Confining the equilibrium size of ¹Σ⁺ in two electrons on charges 1, 1 and 1/2 (line)

Two electrons move in the continuum around fixed point charges: X(1), X(2) and X(3) lie on a line in that order, with spacing R. In atomic units Ĥ = h₁ + h₂ + 1/r₁₂ + C/R, with h = −∇²/2 − 1/r_X(1) − 1/r_X(2) − (1/2)/r_X(3). Here C/R is the centres' exact repulsion, so C is (1/2)/1 + 1/1 + (1/2)/2 = 1.75. The point group is C∞v, of whose rotations about the z axis only multiples of 45° are used to sort the states. E(R) is the lowest level in ¹Σ⁺ (totally symmetric). Where is its minimum, with the shape held fixed?

Bounds are rounded outwards (lower ones down, upper ones up), and each chord's constant term comes from its rounded slope. Gaps and percentages come from the printed numbers, and the gaps are rounded up.

At each size, h is replaced by certified lower bounds on its levels, and 1/r₁₂ by the smaller (Q r₁₂ Q)⁻¹ on a set Q of orbital pairs. That is Bazley's lower bound on E, and it also gives a ρ below the next level. A normalized ψ of K correlated Gaussians gives the upper bound λ, with residual r = (Ĥ − λ)ψ. For a shift c that makes Ĥ + c positive, (Ĥ − E)(Ĥ − ρ)/(Ĥ + c) ≥ 0. This weighted form of Temple's inequality puts E within the gap μ(ρ + c)/(ρ − λ) of λ, for a certified μ ≥ ⟨r|(Ĥ + c)⁻¹|r⟩, rounded up far enough to cover the rounding of λ. An uncertified scan with a small basis locates the well and guides the choice of sizes. At R = 1.53, where ρ = −0.701 and c = 3.557:

K | λ | weighted gap
8 | −1.152 | 0.0246·2.856/0.451 ≤ 0.156
16 | −1.1617 | 0.00650·2.856/0.4607 ≤ 0.0403
32 | −1.16403 | 0.00124·2.856/0.46303 ≤ 0.00765
64 | −1.164481 | 0.000144·2.856/0.463481 ≤ 0.000888
128 | −1.1645314 | 1.27×10⁻⁵·2.856/0.4635314 ≤ 0.0000783
256 | −1.16453561 | 1.47×10⁻⁶·2.856/0.46353561 ≤ 0.00000906

The well's lowest upper bound is U = −1.16453561, at R = 1.53. Other sizes, each with its own c, can do with fewer Gaussians where they lie well above that:

R | Bazley | ρ | K | λ | weighted gap | best lower bound L | seconds
0.8 | −0.9342 | −0.120 | 16 | −0.9005 | 0.00507·4.693/0.7805 ≤ 0.0305 | −0.9310 | 4.1
1.28 | −1.1721 | −0.601 | 64 | −1.149755 | 0.000139·3.132/0.548755 ≤ 0.000794 | −1.150549 | 7.8
1.45 | −1.1843 | −0.675 | 128 | −1.1632917 | 1.18×10⁻⁵·3.019/0.4882917 ≤ 0.0000730 | −1.1633647 | 13
1.505 | −1.1860 | −0.694 | 256 | −1.16441732 | 1.42×10⁻⁶·2.844/0.47041732 ≤ 0.00000859 | −1.16442591 | 35
1.521 | −1.1854 | −0.698 | 256 | −1.16451903 | 1.44×10⁻⁶·2.852/0.46651903 ≤ 0.00000881 | −1.16452784 | 31
1.53 | −1.1855 | −0.701 | 256 | −1.16453561 | 1.47×10⁻⁶·2.856/0.46353561 ≤ 0.00000906 | −1.16454467 | 33
1.54 | −1.1854 | −0.704 | 256 | −1.16452107 | 1.42×10⁻⁶·2.86/0.46052107 ≤ 0.00000882 | −1.16452989 | 35
1.555 | −1.1853 | −0.708 | 256 | −1.16443654 | 1.43×10⁻⁶·2.867/0.45643654 ≤ 0.00000899 | −1.16444553 | 27
1.61 | −1.1863 | −0.725 | 128 | −1.1635336 | 1.32×10⁻⁵·2.889/0.4385336 ≤ 0.0000870 | −1.1636206 | 9.5
1.8 | −1.1758 | −0.761 | 64 | −1.15501 | 0.000160·2.627/0.39401 ≤ 0.00107 | −1.15608 | 6.2
2.4 | −1.1218 | −0.811 | 64 | −1.10704 | 0.000179·2.38/0.29604 ≤ 0.00144 | −1.10848 | 6.2
4.2 | −1.0174 | −0.798 | 8 | −1.006 | 0.0122·2.306/0.208 ≤ 0.136 | −1.0174 | 4.3
8 | −1.0012 | −0.704 | 8 | −0.9968 | 0.00639·2.558/0.2928 ≤ 0.0559 | −1.0012 | 5.4
16 | −1.0003 | −0.664 | 8 | −0.9967 | 0.00632·2.707/0.3327 ≤ 0.0515 | −1.0003 | 6.5
32 | −1.0002 | −0.642 | 8 | −0.9967 | 0.00632·2.784/0.3547 ≤ 0.0497 | −1.0002 | 5.0

Scaling lengths by R turns R²Ĥ into a kinetic energy plus R times a fixed potential, so R²E is concave and lies above its chords. Between sizes a and b, R²(E − U) is therefore at least its own chord less |U|(R − a)(b − R). Give each size with L > U the reach w = R√((L − U)/|U|), rounded down. By Cauchy–Schwarz, E stays above U between two sizes whose reaches add up to more than the step between them:

R | L − U | w | w + next w, against the step
0.8 | 0.23353561 | 0.358 | 0.498 > 0.48
1.28 | 0.01398661 | 0.14 | 0.1859 > 0.17
1.45 | 0.00117091 | 0.0459 | 0.0605 > 0.055
1.505 | 0.00010970 | 0.0146 | 0.01852 > 0.016
1.521 | 0.00000777 | 0.00392 | —
1.53 | −0.00000906 | no reach | —
1.54 | 0.00000572 | 0.00341 | 0.01701 > 0.015
1.555 | 0.00009008 | 0.0136 | 0.0587 > 0.055
1.61 | 0.00091501 | 0.0451 | 0.1981 > 0.19
1.8 | 0.00845561 | 0.153 | 0.679 > 0.6
2.4 | 0.05605561 | 0.526 | 2.016 > 1.8
4.2 | 0.14713561 | 1.49 | 4.48 > 3.8
8 | 0.16333561 | 2.99 | 8.99 > 8
16 | 0.16423561 | 6 | 18 > 16
32 | 0.16433561 | 12 | —

For small R, uniting the centres and dropping the electrons' repulsion (1s², charge 5/2) gives E ≥ −6.25 + 1.75/R, which is at least −0.42 up to R = 0.3. Its reach there is 0.239, and 0.597 > 0.5 joins it to R = 0.8. For large R, the lowest level of h is above −0.5470 at R = 32 and never falls on stretching (Lieb and Simon), so from there on E ≥ −1.0940 > U. Over all R, then, E is lowest between R = 1.521 and 1.54 (±0.62%). The chords there, rounded down to R²E ≥ 2.71666583 − 3.55735193R and 2.73853716 − 3.57164692R, keep E above −1.1645482 and −1.1645508, so that minimum is in [−1.1645508, −1.16453561]. The minimum is between 0.16453561 and 0.1645508 below separated centres with one 1s electron on a charge 1 and one 1s electron on another charge 1 (−1/2 − 1/2 = −1), a depth known to ±0.0046%. Other ways of breaking up, or of changing shape, may lie lower. Bazley's bounds alone first exceed U at R = 0.8 and 2.4, going outwards.